A moment bootstrap for the attractive Hubbard model on the square lattice at n = 1/2

Spin-½ electrons move on an infinite two-dimensional lattice. The bond vectors, in the lattice basis, are (1,0), (0,1). Each site has four bonds.

  H = −Σ_bonds t T_ij + Σ_sites U d_i,

with T_ij = Σ_σ (c†_iσ c_jσ + h.c.), n_i = n_i↑ + n_i↓ and d_i = n_i↑ n_i↓. Here t = 1 and U = −8. There are n = 1/2 electrons per site, and e is the ground-state energy per site. Which families of operators raise the lower bound on e most?

Bounds on e are rounded outwards (lower ones down, upper ones up). Gaps and percentages come from the rounded bounds.

For any operators O_a, the matrix ⟨O_a† O_b⟩ is positive semidefinite. The expectation values (moments) of a ground state averaged over the symmetries of H obey this. So the least energy of all symmetric moments that do, and that have the given density, is a lower bound, which a sum of squares certifies. Sites are named by position, so 10 is the site at (1,0). The equation of motion
  [c↑(11), H] = −[c↑(01) + c↑(10) + c↑(12) + c↑(21)] − 8 n↓(11) c↑(11)
suggests which O to try.

Positive density matrices on single bonds, kept throughout, give e ≥ −3.2361. At that optimum the amplitudes g = ⟨c†_i↑ c_j↑⟩ around a site have Σg² = 4 × 0.2236² ≈ 0.200, above Pauli's limit ⟨n↑⟩(1 − ⟨n↑⟩) = 0.250 × 0.750 ≈ 0.188. Operators are taken from windows: those of radius 0 to 2, counted in bonds, around the sites 00 01 02 10 11 hold 5, 14 and 27 sites. Taking as O every c_i and c†_i in the largest window gives −3.1000. That optimum has Σg² = 4 × 0.172² ≈ 0.118. The site is empty, spin up, spin down or doubly occupied with probabilities 0.7159, 0.0341, 0.0341 and 0.2159, for which Cauchy–Schwarz allows 0.0341(√0.7159 + √0.2159)² ≈ 0.059, so no state has these moments. Adding b_iσ = (2n_i,−σ − 1)c_iσ gives −2.5366. With windows of radius 0, 1 and 2 this bound is −2.7567, −2.5449 and −2.5366.

Upper bounds come from trial states. Uncorrelated sites, filled at random so as to minimize just the on-site terms, have energy −2. A BCS state (on-site pair amplitudes up to 0.38) gives e ≤ −2.3592. Separate strips holding 7/8 of the bonds, in matrix-product states of bond dimension 120, give e ≤ −2.3531. A gap is the distance from a lower bound to −2.3592, relative to the energy −2 + 2.3592 = 0.3592 gained over the uncorrelated sites.

Each round now tries every remaining family and keeps the best. One-site operators fill the window of radius 2, and the others that of radius 1, which has 19 bonds. Here a pair i, j is a bond; l is two bonds from i; ñ_i = n_i − 1; S is the spin. Adjoints and all spin components are included. The 4-site ρ is the density matrix of the sites 00 01 10 11. A ground state also has ⟨[H, O]⟩ = 0, which is tried for number-conserving O of low degree whose equation needs no new moments. Trials above a size limit were skipped. Each entry is the rise of the rounded lower bound, in percent of the distance 0.1774 from −2.5366 to the upper bound, and 0 stands for anything under 0.05.
family | new moments at first | round 1 | round 2 | round 3 | round 4 | round 5
{n_i, n_i², S_i, c†_i c_j} | 194 | 0 | 0.2 | 0 | 0 | 0.1
{c_i c_i, c_i c_j} | 72 | 0 | 0 | 0.8 | 0 | 0
ñ_i c_j | 133 | 27.2 | kept | kept | kept | kept
S_i c_j | 181 | 18.9 | 4.0 | 2.1 | 1.6 | kept
c†_i c_j c_j | 133 | 11.3 | 10.7 | kept | kept | kept
S_i S_j | 51 | 0 | 0 | 0 | 0 | 0
{c†_i b_j, b†_i b_j} | 427 | 0 | 0 | 0 | 0 | not tried
S_i b_j | 181 | 2.9 | 1.5 | 0.2 | 0.5 | not tried
c†_i c_l | 157 | 0 | 0 | 0.1 | 0 | 0
c_i c_l | 86 | 0 | 0 | 0 | 0 | 0
ñ_i c_l | 267 | 7.8 | 2.5 | 4.2 | kept | kept
4-site ρ | 162 | 3.8 | 0 | 1.1 | 0.6 | 0.8
⟨[H, O]⟩ = 0 | 0 | no equations | no equations | no equations | no equations | 1.1
Once S_i c_j is in, the gain from ⟨[H, O]⟩ = 0 grows from 0% to 1.1%. Most of what S_i c_j offered in round 1 is also supplied by ñ_i c_j. Most of what ñ_i c_l offered in round 1 is also supplied by ñ_i c_j.

In the ladder each row adds to those above it. The last columns are some uncertified means at one optimum. Sums and limits use their unrounded values.
added | moments | largest matrix | seconds for this solve alone | lower bound | gap | d_i | T_ij | S_i·S_j | Σg² | its Cauchy–Schwarz limit
bonds only | 10 | 4 | <0.1 | −3.2361 | 244% | 0.181 | 0.894 | −0.104 | 0.200 | 0.108
c_i | 27 | 27 | <0.1 | −3.1000 | 206% | 0.216 | 0.686 | −0.051 | 0.118 | 0.059
b_i | 61 | 54 | 0.1 | −2.5366 | 49% | 0.200 | 0.469 | −0.014 | 0.055 | 0.083
ñ_i c_j | 194 | 92 | 0.5 | −2.4883 | 36% | 0.198 | 0.454 | −0.022 | 0.051 | 0.086
c†_i c_j c_j | 401 | 130 | 2 | −2.4694 | 31% | 0.198 | 0.441 | −0.019 | 0.049 | 0.085
ñ_i c_l | 911 | 186 | 6 | −2.4619 | 29% | 0.198 | 0.440 | −0.019 | 0.048 | 0.086
S_i c_j | 1365 | 224 | 12 | −2.4591 | 28% | 0.198 | 0.437 | −0.015 | 0.048 | 0.085
⟨[H, O]⟩ = 0 | 1365 | 224 | 13 | −2.4572 | 27% | 0.196 | 0.443 | −0.016 | 0.049 | 0.088
A spin with four neighbours has Σ_j S_i·S_j ≥ −1.5. In the row 'c_i', a site holds a spin with probability 0.068, which allows −0.102, yet the sum is −0.205. The later rows respect this to 0.01.

From the bound −2.4572 after round 5, leaving out c_i costs 0.1426; b_i costs 0.1184; ñ_i c_j costs 0.0215; c†_i c_j c_j costs 0.0207; ñ_i c_l costs 0.0059; S_i c_j costs 0.0047; ⟨[H, O]⟩ = 0 costs 0.0019.

The gap 0.0980 of the best bound splits among the terms of H by the difference of their uncertified means:
term | coefficient per site | mean in the bound | in the best trial state | part of the gap
d_i | −8 | 0.1964 | 0.2089 | −0.100
T_ij | −2 | 0.4430 | 0.3442 | 0.198

Result: −2.4572 ≤ e ≤ −2.3592, a gap of 27%.